Zero-point energy of ⁶³Cu¹²⁷I from local energies

The ¹Σ⁺ state of ⁶³Cu¹²⁷I, not rotating, is modelled in cm⁻¹ on the whole line by

H = −0.6772 d²/dx² + V, V = 22720y² − 600y³ + 2100y⁴, y = 1 − e⁻ˣ < 1.

Here x = 1.3(r − 2.396) for a bond length r in Å, and the reduced mass 42.069 u gives the kinetic coefficient K = 0.6772. V was fitted to CCSD(T)/def2-TZVPP energies from 2.19 to 2.69 Å (rms error 0.5 cm⁻¹ about its unrounded minimum) and made to keep a single well outside that range; the rounded numbers define H.

Enclose the lowest eigenvalue E₀, and test the spectroscopic formulas for ⁶³Cu¹²⁷I against it. All claims are about this model, not about experiment.

Bounds, including any figure marked "at least", are rounded outwards (lower ones down, upper ones up). Slacks and percentages come from the printed numbers.

Expanding, V = 22720(x² − 1.026x³ + 0.7154x⁴ + …). Perturbation theory then gives levels Y₀₀ + ωₑ(v + ½) − ωₑxₑ(v + ½)², with ωₑ = 2√(0.6772·22720) = 248.080503, ωₑxₑ = 0.611021 and Dunham's constant Y₀₀ = 0.025605.

A Morse curve D(y − η)² has levels (2v + 1)√(KD)(1 − η) − K(v + ½)². With D = 22686.9 and η = 3.1×10⁻⁵, V minus that curve is about −2.18×10⁻⁵ + 1.407y + 33.1y² − 600y³ + 2100y⁴, which is at least −0.012 (lowest at y = −0.015). So

E₀ ≥ √(0.6772·22686.9)·0.999969 − 0.6772/4 − 0.012 ≥ 123.76.

For A = d/dx + W(y), H = K A†A + U with U = V − KW² + K(1 − y)dW/dy, so E₀ ≥ min U. A linear W repeats the Morse comparison. A term wy² in W would cancel the −600y³ at w ≈ −2.42, and keeps U bounded below for |w| < √(2100/0.6772) = 55.7. Take

W = −0.5132 + 183.22y − 2.42y²,
U ≈ 123.8982 − 0.002026y − 11.72y² + 0.5307y³ + 2096y⁴.

U has minima 123.8819 at y = −0.053 and 123.8818 at y = 0.053, so E₀ ≥ 123.881. That removes 79% of the Morse bound's slack. It is still 0.032 under the best upper bound below, 123.9129636. In an uncertified grid solution the discarded K⟨A†A⟩ accounts for 2.1×10⁻⁵ cm⁻¹, and the rest is the mean of U above the bound.

From above, take φ = exp(−182.78x − 183.3e⁻ˣ). Integrating by parts, 366.6⟨yⁿ⁺¹⟩ = (1.04 − n)⟨yⁿ⟩ + n⟨yⁿ⁻¹⟩, so ⟨y⟩ = 0.002837, ⟨y²⟩ = 0.00272807822, ⟨y³⟩ = 8.3328×10⁻⁶ and ⟨y⁴⟩ = 2.22801×10⁻⁵. The kinetic energy is 0.6772·182.78/2, and

E₀ ≤ ⟨H⟩ ≈ 61.8893080 + 61.9819371 − 0.0049997 + 0.0467883, at most 123.913034.

The local energy Hφ/φ ≈ 123.948 + 4.965y − 33.17y² − 600y³ + 2100y⁴ has variance σ² = 0.057085. Also V ≥ 22700(y − 8×10⁻⁵)² − 0.1, which puts E₁ above 370.3. Temple's inequality, E₀ ≥ ⟨H⟩ − σ²/(E₁ − ⟨H⟩), then lowers ⟨H⟩ by 0.057085/(370.3 − 123.913034) ≈ 0.0002317, to E₀ ≥ 123.912802.

Now multiply φ by a polynomial F(y). Any positive ψ gives Barta's bound E₀ ≥ min Hψ/ψ, which is the factorization with W = −ψ′/ψ; a linear program chooses F for it. Temple's bound uses the F of lowest energy (Ritz's). Each slack is the distance below 123.9129636, relative to the anharmonic shift |E₀ − ωₑ/2| = 0.127.

degree ≤ | Barta | slack | Temple | slack | Ritz (upper) | time
0 | 121.89 | 1590% | 123.912802 | 0.13% | 123.913034 | 200 ms
2 | 123.73 | 144% | 123.91280 | 0.13% | 123.913033 | 400 ms
4 | 123.885 | 22% | 123.9129633 | 0.00024% | 123.9129636 | 500 ms
6 | 123.91271 | 0.20% | 123.9129635 | 7.9×10⁻⁵% | 123.9129636 | 700 ms
8 | 123.912951 | 0.0099% | 123.9129635 | 7.9×10⁻⁵% | 123.9129636 | 2.1 s

Barta's certificate for degree ≤ 4 is F = 1 − 0.0068y + 0.036y² + 0.83y³ + 0.36y⁴. Its local energy dips to 123.8854 at y = −0.052 and 123.8860 at y = 0.052, while φ has an rms width of 0.052 in y. Sturm's theorem shows that neither F nor (H − 123.885)(Fφ)/φ has a root with y ≤ 1.

Barta's bound passes Temple's for φ alone at degree 8. For ⁶³Cu¹²⁷I the best enclosure is 123.9129635 ≤ E₀ ≤ 123.9129636 cm⁻¹. Hence ωₑ/2 = 124.040 is too high by at least 0.12, ωₑ/2 − ωₑxₑ/4 = 123.8875 is too low by at least 0.025 and ωₑ/2 − ωₑxₑ/4 + Y₀₀ = 123.913101 is too high by at least 0.00013.

Gaps and ratios use the printed bounds unless stated. Intermediate decimals and uncertified values are each rounded from full precision. The final lower bound is the table's at degree 6, and the worked certificates are lower rungs.